Extended Bose–Hubbard model on the dice lattice at filling 1/2

Each site of the infinite dice lattice (a triangular array of A sites, with a B site in every triangle joined to its corners) holds any number of bosons, n = b†b. An A site (1/3 of all) has 6 neighbours, and a B site has 3 neighbours.
H = −Σ_⟨ij⟩ K_ij + 6 Σ_⟨ij⟩ n_i n_j + Σ u_i, with K_ij = b_i†b_j + h.c. and u = 15n(n − 1).
Bound e, the lowest energy per site at mean density ⟨n⟩ = 1/2.

Bounds and percentage ranges are rounded outwards (lower ends down, upper ends up), and the tail's coefficients down. Gaps and other percentages come from the printed numbers.

Anderson's bound writes H as a sum of overlapping cluster Hamiltonians h, each at least its lowest level. Single bonds need no chemical potential here. Each h conserves N = Σ n, so small N can be diagonalized (levels at or near the minimum are rounded down, to certified floors). For the tail of large N, h is bounded by a sum of one-site floors, since ±K_ij ≤ n_i + n_j, and n_i n_j ≥ 0.
A bond, from A to B, has h = −K₁₂ + 6n₁n₂ + (1/6)u₁ + (1/3)u₂. On |0, 2⟩, |1, 1⟩, |2, 0⟩ it is [10, −√2, 0; −√2, 6, −√2; 0, −√2, 5]. For N = 0…2 the lowest levels are 0, −1.0001, 3.883. For whole n the floor is 2.5n² − 3.5n ≥ 5n − 7 on A and 5n² − 6n ≥ 5n − 6 on B, so h ≥ 5N − 13, which is at least 2 from N = 3 on. So e ≥ 2 × (−1.0001) ≥ −2.001.

For the star of bonds around an A site, let h be u − 1.73n at the centre, plus the mean of 2u − 3.46n − 6K + 36n n_centre over its 6 neighbours. For N = 0…8 the lowest levels are 0, −3.67, −2.835, −2.815, −3.033, −3.335, −3.676, 5.336, 14.634. For whole n the floor is 15n² − 22.73n ≥ 9n − 16.73 on the centre and 5n² − 6.5767n ≥ 9n − 11.1534 on each of 6 tips, so h ≥ 9N − 83.6504, which is at least −2.6504 from N = 9 on. The stars add up to H with u replaced by u − 1.73n, so e ≥ 0.865 + 1/3 × (−3.676) ≥ −0.361.

Trial states bound e from above. The best Gutzwiller product of one-site states that was found has probabilities P(0), P(1), … ≈ 0.990, 0.010, <0.001, … with |⟨b⟩| = 0.10 on A, and 0.255, 0.745, <0.001, … with |⟨b⟩| = 0.45 on B. From its unrounded amplitudes, on-site energy 0.0034, neighbours' interaction 0.0936 and hopping −0.1846 give e ≤ −0.087. Products of clusters of 2 and 1 sites, holding 1/6 of the bonds, give −0.101. Those of 4 sites, holding 5/12 of the bonds, give −0.125.

In the table, a cluster's bonds first have equal weights within a class, each with its share of its ends. Then each u, n, K_ij and n_i n_j gets its own weight. The chemical potential is optimized for every entry. Sectors up to the listed N (lower for a row's smaller clusters) are certified one by one, on symmetric states, which hold the lowest level by Perron–Frobenius. A double star is a bond and every bond that touches it. 'With all neighbours' adds every adjacent site, and all bonds among them. An asterisk means that the tail's floor is reached, so a higher N could do better. Gaps from the reweighted bounds to −0.125 are relative to T = 0.260, the size of the hopping energy in the cluster product.
clusters | sites | N ≤ | states in the largest sector | e ≥ (equal) | e ≥ (reweighted) | gap | seconds
bonds | 2 | 24 | 25 | −2.001 | −2.001 | 722% | 0.1
4-rings | 4 | 6 | 30 | −0.666 | −0.666 | 208% | 0.06
two 4-rings on one bond | 6 | 9 | 1036 | −0.558 | −0.481* | 137% | 0.6
stars | 7, 4 | 10 | 125 | −0.593 | −0.360 | 90% | 0.3
double stars | 9 | 13 | 6054 | −0.497 | −0.339 | 82% | 2
bonds with all neighbours | 9 | 13 | 31985 | −0.428 | −0.315 | 73% | 14

Once averaged over the lattice's symmetries, a state has the same ⟨n⟩, ⟨u⟩ and ⟨K⟩ throughout each class, and reweighting exploits that. The optimum of the equally weighted bonds with all neighbours has these uncertified averages:
part | averages | its best share of the class's u or K
α: 1 A site of degree 6 | ⟨n⟩ = 0.02, ⟨u⟩ = 0.003 | 0.88
β: 1 B site of degree 3 | ⟨n⟩ = 0.49, ⟨u⟩ = 0.005 | 0.26
γ: 3 B sites of degree 1 | ⟨n⟩ = 0.97, ⟨u⟩ = 0.007 | 0.38
δ: 2 B sites of degree 2 | ⟨n⟩ = 0.64, ⟨u⟩ = 0.004 | 0.36
ε: 2 A sites of degree 2 | ⟨n⟩ = 0.25, ⟨u⟩ = 0.017 | 0.12
1 bond α–β | ⟨K⟩ = 0.09 | 0.21
3 bonds α–γ | ⟨K⟩ = 0.13 | 0.37
2 bonds α–δ | ⟨K⟩ = 0.11 | 0.30
2 bonds β–ε | ⟨K⟩ = 0.41 | 0.05
2 bonds δ–ε | ⟨K⟩ = 0.63 | 0.07
After reweighting, ⟨u⟩ = 0.008 on A sites, ⟨u⟩ = 0.005 on B sites and ⟨K⟩ = 0.22 on bonds. Leaving the weights of n, of u or of the bonds unoptimized gives −0.315, −0.315 or −0.381. With all weights free, also making equivalent sites agree on every P(n) up to n = 4 adds nothing visible. At the reweighted optimum (−0.315) the 9-site cluster has N = 2, 3 and 6 with weights 0.30, 0.10 and 0.60. Thus −0.315 ≤ e ≤ −0.125, and the Gutzwiller bound is too high by 14% to 88% of T.

With the hopping scaled by s, using reweighted double stars:
s | e ≥ | Gutzwiller e ≤ | its largest |⟨b⟩|
1/4 | −0.075 | −0.005 | 0.43
1/2 | −0.156 | −0.021 | 0.44
3/4 | −0.243 | −0.048 | 0.44
5/4 | −0.445 | −0.141 | 0.46
3/2 | −0.563 | −0.211 | 0.48
2 | −0.904 (limited by the tail) | −0.420 | 0.52
As e is concave in s, the true hopping energy at s = 1 is at least (−0.904 + 0.125)/1 = −0.779 and at most (−0.125 + 0.075)/0.75 < −0.066.